The saturation field of the spin-(½, 1) XXZ sawtooth chain

Each cell n ∈ ℤ has spins aₙ and bₙ of lengths ½ and 1 (ħ = 1), and

H = H₀ − h Sᶻ_total, with H₀ = Σₙ [aˣₙbˣₙ + aʸₙbʸₙ + bˣₙaˣₙ₊₁ + bʸₙaʸₙ₊₁ − 0.5 (aᶻₙbᶻₙ + bᶻₙaᶻₙ₊₁ + aˣₙaˣₙ₊₁ + aʸₙaʸₙ₊₁) + 0.25 aᶻₙaᶻₙ₊₁].

Bracket h_sat, the least h at which the polarized state is a ground state.

Bounds are rounded outwards (lower ones down, upper ones up), but values after ≈ are rounded to the nearest.

The polarized state has ⟨H₀⟩ = −2 × 0.5 × 1/2 + 0.25 × 1/4 = −0.4375 per cell. A magnon (one spin lowered by a step) of momentum k costs an eigenvalue of h + T, where the Hermitian matrix T has

T_aa = 0.75 − 0.5 cos k, T_bb = 0.5, T_ab = 0.5√2 (1 + e^(−ik)).

With u = cos k, det(h + T) = h² − 0.5uh + 1.25h − 1.25u − 0.625. This is h² + 0.75h − 1.875 at k = 0 and (h + 0.5)(h + 1.25) at k = π. Over all k, the largest root in h occurs at k = 0. Below it a magnon lowers the energy, so h_sat ≥ h₁ = (−3 + √129)/8 ≈ 1.044727.

For each spin let ν = s − Sᶻ and β = S⁺/√(2s). Then, summing the quadratic form over sites, H = const + β†(h + T)β + V, with

V = Σₙ [−0.5 [ν(aₙ)ν(bₙ) + ν(bₙ)ν(aₙ₊₁)] + 0.25 ν(aₙ)ν(aₙ₊₁) + (h + 0.5) ν(bₙ)(ν(bₙ) − 1)/2].

Magnons attract through ν(aₙ)ν(bₙ) and ν(bₙ)ν(aₙ₊₁), so h₁ might not suffice.

From above, H is the sum of the translates of

K = aˣ₁bˣ₁ + aʸ₁bʸ₁ + bˣ₁aˣ₂ + bʸ₁aʸ₂ − (1/2) (aᶻ₁bᶻ₁ + bᶻ₁aᶻ₂ + aˣ₁aˣ₂ + aʸ₁aʸ₂) + (1/4) aᶻ₁aᶻ₂ − h[(1/2) (aᶻ₁ + aᶻ₂) + bᶻ₁],

whose polarized state lies below all its states with 1, 2, 3 and 4 magnons beyond h ≈ 1.04473, 0.624, 0.308 and 0.000, so h_sat ≤ 1.04473.

So 1.04472 ≤ h_sat ≤ 1.04473, which is within 0.00001 of h₁.

With coupling g on aᶻₙaᶻₙ₊₁, the cluster a₁…a₃ confirms each h₁ as h_sat to 0.00001:

g | h₁ | reached at
0.125 | (−7 + 3√57)/16 ≈ 0.9781 | k = 0
0.375 | (−5 + √521)/16 ≈ 1.1141 | k = 0
0.5 | (−1 + √33)/4 ≈ 1.1861 | k = 0
0.75 | (−1 + √137)/8 ≈ 1.3381 | k = 0
1 | 1.5 | k = 0